Ground state of 17 particles with the Riesz repulsion 1/r² on a hemisphere

17 identical classical particles lie on the part z ≥ 0 of the sphere ρ² + z² = 1 (ρ is the distance from the z axis). Each of the 136 pairs adds v = 1/r², with r the straight-line distance. Enclose the lowest energy E₀ over all configurations.

Bounds, including the cost of any other n, are rounded outwards (lower ones down, upper ones up) after allowing for numerical error, which can move even a round value. Gaps come from the printed bounds.

The tangent in r² at r = 1.46 gives v ≥ 0.93826 − 0.22009r² (rounded outwards). All points lie in a ball of squared radius 1, so Σ_pairs r² ≤ 289, and E₀ ≥ 63.9. A regular 17-gon at ρ = 1 has the distances 0.367, 0.722, 1.053, 1.347, 1.596, 1.79, 1.924, 1.991. Unrounded, they give v = 7.4044, 1.9158, 0.90210, 0.55082, 0.39257, 0.31199, 0.27024, 0.25215, so E₀ ≤ 204.1.

The best of 600 numerical descents (point group C2v), with its particles grouped by place on the meridian, and with distances and energies from the unrounded positions:
particles | ρ | z | azimuths φ (°) | nearest r | Σv within
1 | 0 | 1 | – | 0.81 | 0
6 | 0.741 | 0.671 | 54 114 174 234 294 354 | 0.73 to 0.74 | 15.9143
10 | 1 | 0 | 0 36 72 108 144 180 216 252 288 324 | 0.61 to 0.62 | 41.2532
Pairs between rows add 9.1174 (1 with 2), 5.0000 (1 with 3), 44.7057 (2 with 3). The total, verified and rounded up, gives E₀ ≤ 115.991.

Let K(x, x′) = Σ_m K_m(s, s′) cos m(φ − φ′), s being the place on the meridian. If each K_m is a positive semidefinite form in a few functions of s, then Σ_ij K, with i = j included, is a sum of squares. Subtracting it and sharing the one-body terms among the pairs gives E₀ ≥ 136 min [v − 2K(x, x′) + W(x) + W(x′)] with W = −K(x, x)/16. With functions adapted to the trial configuration above, a semidefinite program picks K at sampled positions, and the minimum is then bounded rigorously on small cells that cover all positions. Its dual, the relaxed optimum, is a pair distribution that no configuration need have. The table gives its (uncertified) particle count and mean z in zones cut midway between the rows above. Gaps are relative to 17a|v′(a)| = 88.4, with a = 0.620 the median nearest distance.
functions for m = 0, 1, … | relaxed optimum | lower bound | gap | seconds
3 2 1 1 | 0.07 at 0.96, 4.27 at 0.81, 12.66 at ≈0 | 91.7 | 27% | 5.6
4 3 2 2 1 | 0.12 at 0.97, 5.05 at 0.76, 11.83 at ≈0 | 106.24 | 11% | 5.4
6 4 4 3 3 2 1 1 | 1 at 1, 5.76 at 0.68, 10.24 at ≈0 | 114.59 | 1.6% | 7.8
8 6 6 5 4 4 3 3 2 2 1 1 | 1 at 1, 6.06 at 0.67, 9.94 at ≈0 | 115.933 | 0.066% | 8.9
10 9 8 7 7 6 6 5 5 4 4 3 2 2 1 1 | 1 at 1, 6.01 at 0.67, 9.99 at ≈0 | 115.958 | 0.037% | 10

A harmonic costs nothing on a thin ring where its own sum vanishes. On the trial's largest row, the unrounded angles give Σ_ij cos m(φ − φ′) = 0, 2×10⁻⁶, 0, 0.004, 0, 0.01, 0, 2×10⁻⁵, 0, 99.96, 0, 9×10⁻⁵, 0, 0.04 for m = 1 to 14. Of the best kernel's gap of 0.033 (with shares from unrounded values), 26% is the trial's Σ_ij K, led by m = 6 (21%) and m = 4 (3%). Passing from sampled positions to whole cells loses 69%, and the rest is pairs above the minimum.

The number n of particles with z > cos(9π/64) ≈ 0.904 is 1 in the trial and 1 in the best kernel's relaxed optimum. Once n is fixed, pairs with two, one or no particles there can have separate minima. For n = 1 a new kernel gives 16 × 0.8557566 + 120 × 0.8522329 ≥ 115.960. One more kernel is made for n = 0 and one for n = 2 to 17 together (38 s in all), and each n takes the best bound from any kernel, the earlier ones included:
n | E, at least
0 | 117.307
1 | 115.960
2 | 116.869
3 | 117.796
4 to 17 | 118.665
Every ground state thus has n = 1, and any other n costs at least 0.87 more. In all, 115.960 ≤ E₀ ≤ 115.991, a gap of 0.035% against the tangent's 59%.